Rydberg blockade on a king's graph with vacancies (41 atoms), at detuning Δ = 0.5

41 atoms sit on a square grid of spacing 1 (dots are empty):
  1  2  3  .  4  5  6
  7  8  9 10 11 12 13
  . 14 15 16 17 18 19
 20 21 22 23 24  .  .
 25  . 26  . 27 28 29
 30 31 32 33 34 35  .
 36 37 38 39 40  . 41
A radius of 1.6 blockades 109 pairs. No such pair may be doubly excited. In units of half the Rabi frequency, H = −Σ σˣᵢ − Δk on the allowed configurations, where k counts excited atoms and Δ = 0.5. Bound the lowest energy E₀.

Bounds, including those on Hψ/ψ, ⟨k⟩ and the cliques' levels, are rounded outwards (lower ones down, upper ones up). Widths come from the printed bounds.

Keeping the blockade only inside the cliques {1,2,7,8}, {3,9,10}, {4,5,11}, {6}, {12,13,18,19}, {14,15,21,22}, {16,17,23,24}, {20,25}, {26}, {27,28,34,35}, {29}, {30,31,36,37}, {32,33,38,39}, {40}, {41} enlarges the space, which can only lower the energy. Each clique is then a superatom whose drive grows as √size, with lowest level −(0.5 + √(0.25 + 4×4))/2 > −2.266, −(0.5 + √(0.25 + 4×3))/2 = −2, −(0.5 + √(0.25 + 4×2))/2 > −1.687 and −(0.5 + √(0.25 + 4×1))/2 > −1.281, so E₀ ≥ −7×2.266 − 2×2 − 1.687 − 5×1.281 = −27.954. Keeping it inside the larger parts {1…20} and {21…41}, with 1956 and 3617 states, certified diagonalization gives E₀ ≥ −11.374 − 12.177 = −23.551.

Off-diagonal elements are ≤ 0, so E₀ ≥ min Hψ/ψ for any ψ > 0 (Barta). The N(k) configurations with k excitations leave at most F(k) atoms free to be excited. Take ψ = 0.69ᵏ. Then Hψ/ψ (last column) is lowest for an excited set that leaves the most free:
k | N | F | −k/0.69 − 0.5k − 0.69F ≥
0 | 1 | 41 | −28.29
1 | 41 | 39 | −28.86
2 | 711 | 37 | −29.43
3 | 6855 | 33 | −28.62
4 | 40,693 | 31 | −29.19
5 | 156,027 | 28 | −29.07
6 | 395,788 | 24 | −28.26
7 | 672,183 | 22 | −28.83
8 | 768,756 | 19 | −28.71
9 | 593,682 | 15 | −27.9
10 | 309,536 | 13 | −28.47
11 | 108,196 | 10 | −28.35
12 | 24,824 | 8 | −28.92
13 | 3555 | 4 | −28.11
14 | 282 | 2 | −28.67
15 | 9 | 0 | −29.24
So this ψ gives E₀ ≥ −29.43. From above, ψ = 0.65ᵏ weights the rows by N×0.4225ᵏ, mostly k = 2 (1.4%), k = 3 (5.7%), k = 4 (14.4%), k = 5 (23.3%), k = 6 (24.9%), k = 7 (17.9%), k = 8 (8.6%) and k = 9 (2.8%). The unrounded weights give ⟨k⟩ ≥ 5.708, so E₀ ≤ −(0.5 + 2/0.65)⟨k⟩ ≤ −20.41.

Now let ψ be any function of k. Barta gives E₀ ≥ −28.49 if every ratio r(k) = ψ(k+1)/ψ(k) has F(k)r(k) ≤ 28.49 − 0.5k − k/r(k−1). Rounding each down:
  r(0) = 28.49/41 → 0.6948
  r(1) = (28.49 − 0.5 − 1/0.6948)/39 → 0.6807
  r(2) = (28.49 − 1 − 2/0.6807)/37 → 0.6635
  r(3) = (28.49 − 1.5 − 3/0.6635)/33 → 0.6808
  then 0.6649, 0.6596, 0.683, 0.67, 0.6605, 0.6909, 0.6935, 0.7128, 0.7068, 0.8993, 2.9611
and finally 28.49 − 7.5 − 15/2.9611 ≈ 16 ≥ 0. This is a tridiagonal eigenproblem with squared off-diagonals (k+1)F(k) = 41, 78, 111, 132, 155, 168, 168, 176, 171, 150, 143, 120, 104, 56, 30. Rayleigh's upper bound replaces F(k) by its mean (k+1)N(k+1)/N(k), giving 41, 69.4, 86.8, 95.0, 95.9, 91.3, 83.2, 73.2, 62.6, 52.1, 42.3, 33.0, 24.2, 15.5, 7.18.

Barta's and Rayleigh's bounds, each optimized separately, with parameters counted after symmetry and widths relative to the 12.99 that driving provably gains below −7.5:
  ψ(k), from the two tridiagonal eigenvalues (15 parameters): [−28.49, −20.49], 62%
The larger parts do better from below, and narrow that to [−23.551, −20.49], 24%.

Elsewhere ψ(k) gives [−9.09, −7.94] at Δ = −4, [−24.65, −17.94] at Δ = 0, [−43.15, −34.00] at Δ = 2 and [−301.50, −300.35] at Δ = 20. For large Δ the ends approach −15Δ − 30/Δ and −15Δ − 7.18/Δ.